The mixture A₃B in a three-dimensional trap, with Gaussian forces

Three bosons A of mass 3 and one particle B of mass 2 move in ℝ³, each with p²/2m + ½mx² (ħ = ω = 1). A pair at distance r has V = −2 exp(−r²) for AA and V = 4 exp(−r²) for AB. E is the ground-state energy.

Bounds, including those on the pairs' levels, are rounded outwards (lower ones down, upper ones up). The gap and percentages come from the printed numbers.

The total mass is 9 + 2 = 11. Post's identity makes H − 3/2 a sum of pair terms ½wp² + ½kr² + V, with k = mm′/11 and w = (m + m′)²/(11mm′). Bazley's projection certifies their levels.
pair | number | k | w | √(wk) | first order | level ≥
AA | 3 | 9/11 | 4/11 | 0.54545 | 0.8182 − 0.9295 | −0.2882
AB | 3 | 6/11 | 25/66 | 0.4545 | 0.6818 + 1.6114 | 1.5041
So E ≥ 1.5 − 3 × 0.2882 + 3 × 1.5041 = 5.1477.

The internal kinetic energy of A₃ can be reshared, since any normalized mix of pᵢ − P/N, pⱼ − P′/N′ and two species' relative momentum is conjugate to r, with P and P′ their total momenta. A share s from N bosons of total mass M gives like pairs w = 4s/M, and n unlike pairs √w = Σ√(s(N − 1)²/Mn) + √((M + M′)²/11MM′n). A gives 0.964 (was 9/11) to AA and 0.036 (was 2/11) to AB (0.22 s to optimize).
pair | w, rounded down | √(wk) | first order | level ≥
AA | 0.964 × 4/9 ≥ 0.42844 | 0.59207 | 0.8881 − 0.8838 | −0.1653
AB | [√(0.036 × 4/27) + √(11/54)]² ≥ 0.27495 | 0.38726 | 0.5809 + 1.7888 | 1.4332
Now E ≥ 1.5 − 3 × 0.1653 + 3 × 1.4332 = 5.3037.

From above take exp(−½Σar²), with a = 1.5 for AA and 0.17 for AB. A pair has ⟨r²⟩ = (3/2)R and ⟨exp(−r²)⟩ = (1 + R)^(−3/2), where R is its resistance in a network of conductances a. Modes within A have stiffness 3 × 1.5 + 1 × 0.17 = 4.67. Energies are rounded up.
pair | R | (3/4)a(1/m + 1/m′) | (3/4)kR | ⟨V⟩ | all such pairs
AA | 2/4.67 ≈ 0.4282655 | 0.7500 | 0.2628 | −1.1717 | −0.4767
AB | (2/3)/4.67 + 1/0.5100 ≈ 2.1035 | 0.1063 | 0.8606 | 0.7317 | 5.0958
With the centre of mass, E ≤ 6.1191.

So 5.3037 ≤ E ≤ 6.1191. The gap 0.8154 is 14% of the trial state's Σ|⟨V⟩| = 5.71, and resharing closed 16% of Post's. Gaussians of the unrounded widths overshoot the reshared levels by totals of 0.0201 for AA and 0.7714 for AB, leaving 0.0239 for the trial state's extra kinetic energy and rounding. Whether E is above the free 6 stays open.

Changing only AB gives:
V for AB | A's share to AB | Post | reshared | upper
−4 exp(−r²) | 0.35 | −4.287 | −4.157 | −4.113
2 exp(−r²) | 0.028 | 4.371 | 4.549 | 4.803
8 exp(−r²) | 0.045 | 5.911 | 6.039 | 7.950